Bounds on the spin states of a square of two-orbital ions with five electrons

The cluster has eight orbitals and five electrons, with model parameters in eV:
- ions A, B, C and D: orbitals a and b at ε = 0, with b raised by 0.5; U = 1.5, J = 0.3
Each atom has Σ εᵢnᵢ + U Σ nᵢ↑nᵢ↓, plus Kanamori's (U − 5J/2)nᵢnⱼ − 2J Sᵢ·Sⱼ + J(c†ᵢ↑c†ᵢ↓cⱼ↓cⱼ↑ + h.c.) for each pair of its orbitals. The hopping −t Σσ (c†ᵢσ cⱼσ + h.c.) has t = 0.2 for A(a)–B(a), B(a)–C(a), C(a)–D(a) and A(a)–D(a); t = 0.05 for A(b)–B(b), B(b)–C(b), C(b)–D(b) and A(b)–D(b).

E(S) is this finite model's lowest energy with total spin S, measured from 1.1 eV, the rounded minimum without hopping. Which spin is lowest, and how much of the Hilbert space does a proof need?

Bounds are rounded outwards (lower ones down, upper ones up, after a tiny safety margin that can shift even round values). Unless stated otherwise, differences and percentages come from the printed numbers.

Write n(s) for an atom with n electrons and spin s. The atomic multiplets used below are
- A, B, C and D: 0(0) at 0; 1(1/2) at 0 and 0.5; 2(1) at 1.1; 2(0) at 1.417, 1.7 and 2.583; 3(1/2) at 3.5

Sort the states of spin S into classes by the multiplet on each atom, merging classes that differ by a symmetry of the bond pattern. If a state's parts have lengths xₖ, then ⟨H⟩ ≥ Σ fₖxₖ² − 2Σ τₖₗxₖxₗ, where fₖ is class k's atomic energy and τₖₗ, for l < k, is the norm of the hopping between two classes. So this comparison matrix's lowest eigenvalue bounds E(S) from below. H also conserves the parity of the electron count in each of {A(a), B(a), C(a), D(a)} and {A(b), B(b), C(b), D(b)}, so each parity sector can have its own matrix, and E(S) is at least the least of their bounds. Numerically a lowest state lies in (even, odd) for S = 1/2, 3/2 and 5/2. There the matrix has 55 classes for S = 1/2, 32 classes for S = 3/2 and five classes for S = 5/2, of which the table lists the main ones. Hopping within a class lowers f by the amount shown.

class | A B C D | f | τ to earlier rows, S = 1/2 | τ to earlier rows, S = 3/2 | τ to earlier rows, S = 5/2 | x² at the bound, S = 1/2 | true weight
1 | 2(1) 1(1/2) 1(1/2) 1(1/2) | 0 | 0.0750 within | 0.0866 within | 0.100 within | 0.682 | 0.812
2 | 2(0) 1(1/2) 1(1/2) 1(1/2) | 0.6 | 0.0829 to 1, 0.0433 within | 0.0707 to 1, 0.0500 within | no such state | 0.041 | 0.023
3 | 2(0) 1(1/2) 1(1/2) 1(1/2) | 1.417 + 0.5 − 1.1 = 0.817 | – | – | no such state | 0.018 | 0.0006
4 | 2(0) 1(1/2) 1(1/2) 1(1/2) | 1.417 + 0.5 − 1.1 = 0.817 | 0.334 to 1, 0.193 to 2, 0.263 to 3, 0.00356 within | 0.273 to 1, 0.193 to 2, 0.263 to 3, 0.00356 within | no such state | 0.124 | 0.074
5 | 2(1) 1(1/2) 2(0) 0(0) | 1.417 | 0.334 to 1, 0.245 to 3, 0.0500 to 4 | 0.334 to 1, 0.283 to 3, 0.0500 to 4 | no such state | 0.040 | 0.036
6 | 2(1) 2(0) 0(0) 1(1/2) | 1.417 | 0.334 to 1, 0.0250 to 5 | 0.334 to 1, 0.0500 to 5 | no such state | 0.035 | 0.033
7 | 2(1) 2(0) 1(1/2) 0(0) | 1.417 | 0.0612 to 3, 0.200 to 4, 0.186 to 5, 0.200 to 6 | 0.0707 to 3, 0.200 to 4, 0.186 to 5, 0.200 to 6 | no such state | 0.010 | 0.00003
8 | 2(0) 1(1/2) 1(1/2) 1(1/2) | 1.983 | 0.0925 to 1, 0.0534 to 2, 0.0728 to 3, 0.0129 to 4, 0.0464 within | 0.0755 to 1, 0.0534 to 2, 0.0728 to 3, 0.0129 to 4, 0.0464 within | no such state | 0.003 | 0.001
9 | 2(0) 1(1/2) 2(0) 0(0) | 2.017 | 0.334 to 2, 0.245 to 3, 0.0500 to 4, 0.0433 to 6 | no such state | no such state | 0.004 | 0.0007
10 | 2(0) 2(0) 0(0) 1(1/2) | 2.017 | 0.334 to 2, 0.0433 to 5, 0.0250 to 9 | no such state | no such state | 0.002 | 0.0006
11 | 2(0) 2(0) 1(1/2) 0(0) | 2.017 | 0.0612 to 3, 0.200 to 4, 0.186 to 9, 0.200 to 10 | no such state | no such state | 0.003 | 0.0002
12 | 2(0) 1(1/2) 2(0) 0(0) | 2.234 | 0.385 to 4, 0.334 to 6, 0.193 to 10 | no such state | no such state | 0.006 | <10⁻⁵
13 | 2(0) 2(0) 1(1/2) 0(0) | 2.234 | 0.273 to 4, 0.236 to 5, 0.136 to 9, 0.00504 to 12, 0.0500 within | no such state | no such state | 0.003 | 0.002
14 | 3(1/2) 1(1/2) 1(1/2) 0(0) | 2.4 | 0.346 to 1, 0.200 to 2, 0.0482 to 4, 0.0482 to 6, 0.193 to 7, 0.0133 to 8, 0.0482 to 10, 0.193 to 11 | 0.283 to 1, 0.200 to 2, 0.0482 to 4, 0.0482 to 6, 0.193 to 7, 0.0133 to 8 | no such state | 0.021 | 0.014
the rest | … | … | … | … | … | 0.008 | 0.003

With their entries unrounded, the whole matrices' lowest eigenvalues are at least −0.469, −0.385 and −0.101. Next, keep all states below a cut in f. Alone they give an upper bound. Keeping their coupling to the rest, whose own block is replaced by floors from its comparison matrix, gives a lower bound. For S = 1/2 the cuts keep 88, 672 and 996 of 1008 states. The last row is a verified diagonalization, and the others took 3.7 s in all.

method | E(1/2) | E(3/2) | E(5/2)
classes by charge alone | ≥ −0.585 | ≥ −0.534 | ≥ −0.331
classes by multiplet | ≥ −0.469 | ≥ −0.385 | ≥ −0.101
classes by multiplet and parity | ≥ −0.469 | ≥ −0.385 | ≥ −0.101
cut at 1 eV | [−0.469, −0.165] | [−0.385, −0.153] | [−0.101, −0.099]
cut at 3 eV | [−0.347, −0.343] | [−0.303, −0.302] | [−0.101, −0.099]
cut at 6 eV | [−0.346, −0.345] | [−0.303, −0.302] | [−0.101, −0.099]
all states | [−0.3460, −0.3459] | [−0.3026, −0.3025] | [−0.1001, −0.0999]

For S = 1/2 the multiplet bound in the sector shown misses the last row's upper end by 0.1231 eV, or 36% of |E(1/2)|, which measures the gain from hopping. Making the true state's couplings between classes all negative accounts for 12% of the unrounded slack; that part is interference around loops of classes. The ground state is a doublet, and the quartet is 43.3 to 43.5 meV higher. Given its upper bound, the rows down to the cut at 3 eV already exclude the other spins shown.

With every hopping scaled, the bound by multiplet and parity and a numerical eigenvector give these brackets.

factor | E(1/2) | E(3/2) | E(5/2) | width/|E(1/2)|
0.25 | [−0.0423, −0.0351] | [−0.0407, −0.0336] | [−0.02501, −0.02499] | 21%
0.5 | [−0.135, −0.108] | [−0.120, −0.095] | [−0.05001, −0.04999] | 25%
1.5 | [−0.953, −0.662] | [−0.748, −0.603] | [−0.15001, −0.14999] | 44%
2 | [−1.518, −1.021] | [−1.221, −0.961] | [−0.346, −0.267] | 49%